A local average in the hard-core lattice gas on a two-dimensional net with coordination 6

The infinite net has sites A, B and C in each cell (x,y). The bonds are A–A(0,1), A–B, A–B(1,0), A–C, A–C(0,−1), B–B(0,1), B–C, B–C(−1,0), C–C(0,1) and their translates, where a bare letter means cell 0. Each site holds n = 0 or 1 particles. The Boltzmann weight has a factor (1 − nᵢnⱼ) for each bond and (1/2)^nᵢ for each site. Bound ⟨nᵢ⟩ on site C, averaged over the lattice's symmetries, in any periodic Gibbs state.

Bounds are rounded outwards (lower ones down, upper ones up), and the gaps between them come from the printed numbers.

Averaging over lattice symmetries keeps a state Gibbs. In a Gibbs state any finite set of free sites has Boltzmann probabilities given its boundary (the Dobrushin–Lanford–Ruelle equations), but the boundary's distribution is unknown. So any quantity's average lies between its least and greatest conditional mean, and terms that average to zero by symmetry may be added to it first. The tables give these conditional means, with one boundary state for each distinct row of means, and in each ⟨X⟩ is the wanted average. Boundary states that break an exclusion, or leave the free sites no allowed state, cannot occur and are left out.

Let site 0 = A be free, with the boundary 1 = A(0,1), 2 = A(0,−1), 3 = B, 4 = B(1,0), 5 = C, 6 = C(0,−1). Take X = n₀ and Y = (n₁ + n₂ + n₅ + n₆)/4. By symmetry ⟨X⟩ = ⟨Y⟩.
boundary | odds 0:1 | X | Y | X − (X − Y) | X − (2/5)(X − Y)
000000 | 2:1 | 1/3 | 0 | 0 | 1/5
000001 | 1:0 | 0 | 1/4 | 0.250 | 0.100
000100 | 1:0 | 0 | 0 | 0 | 0
010010 | 1:0 | 0 | 1/2 | 0.500 | 1/5
X − (X − Y) is least at 000000 and 000100, so ⟨X⟩ ≥ 0. X − (2/5)(X − Y) is greatest at 000000 and 010010, so ⟨X⟩ ≤ 1/5.

Let sites 0 = A and 1 = C be free, with the boundary 2 = A(0,1), 3 = A(0,−1), 4 = B, 5 = B(1,0), 6 = C(0,−1), 7 = C(0,1). Take X = (n₀ + n₁)/2, Y = (n₂ + n₃ + n₆ + n₇)/4 and V = (n₂ + n₆)/2. By symmetry ⟨X⟩ = ⟨Y⟩ and ⟨X⟩ = ⟨V⟩.
boundary | odds 00:01:10 | X | Y | V | X − (X − V) | X − (3/13)(X − Y) − (1/16)(X − V)
000000 | 2:1:1 | 1/4 | 0 | 0 | 0 | 0.177
000001 | 2:0:1 | 1/6 | 1/4 | 0 | 0 | 0.175
000010 | 1:0:0 | 0 | 1/4 | 1/2 | 0.500 | 0.089
000011 | 1:0:0 | 0 | 1/2 | 1/2 | 0.500 | 0.147
000100 | 1:0:0 | 0 | 0 | 0 | 0 | 0
000101 | 1:0:0 | 0 | 1/4 | 0 | 0 | 0.058
010001 | 1:0:0 | 0 | 1/2 | 0 | 0 | 0.115
100010 | 1:0:0 | 0 | 1/2 | 1 | 1.000 | 37/208
X − (X − V) is least at 000000, 000001 and three other rows, so ⟨X⟩ ≥ 0. X − (3/13)(X − Y) − (1/16)(X − V) is greatest at 100010, so ⟨X⟩ ≤ 37/208.

Using every such identity gives a linear program for the boundary states' probabilities. Each row below adds one set of free sites, which replaces any that it contains. Gaps are relative to |⟨nᵢ⟩|, which is 0.134 at the last row's midpoint.
region added | unknowns | ⟨nᵢ⟩ ≥ | ⟨nᵢ⟩ ≤ | gap | time
each single site | 34 | 0.083 | 0.200 | 87% | 0.01 s
A, C | 32 | 0.083 | 0.174 | 68% | 0.01 s
C(0,−1), A | 53 | 0.083 | 0.158 | 56% | 0.02 s
A, A(0,1) | 110 | 0.083 | 0.153 | 52% | 0.04 s
A, C, A(0,1) | 59 | 0.083 | 0.153 | 52% | 0.02 s
A, A(0,1), C(0,1) | 131 | 0.092 | 0.153 | 46% | 0.04 s
A, C, A(0,1), C(0,1) | 44 | 0.092 | 0.153 | 46% | 0.01 s
A, C, A(0,1), C(0,1), A(0,2) | 122 | 0.092 | 0.151 | 44% | 0.03 s
A, C, A(0,1), C(0,1), A(0,2), C(0,2) | 92 | 0.092 | 0.149 | 43% | 0.02 s
A, C, A(0,1), B(0,1), C(0,1), A(0,2), C(0,2) | 279 | 0.1296 | 0.1392 | 7.2% | 0.1 s

In row 10, the range is [0.0000, 0.2501] from one region and its own symmetries alone, [0.1073, 0.1440] with identities between single sites and [0.1287, 0.1397] with those between pairs. The largest shifts, in total variation, that each neighbour alone can cause in a site's distribution sum to as much as 6×1/3 = 2.00, so Dobrushin's criterion does not apply. With the weight (1/2)^(nᵢ) changed to w^(nᵢ), row 10 gives [0.0898, 0.0924] at w = 1/5, [0.1124, 0.1182] at w = 1/3, [0.1408, 0.1538] at w = 2/3 and [0.1474, 0.1628] at w = 4/5.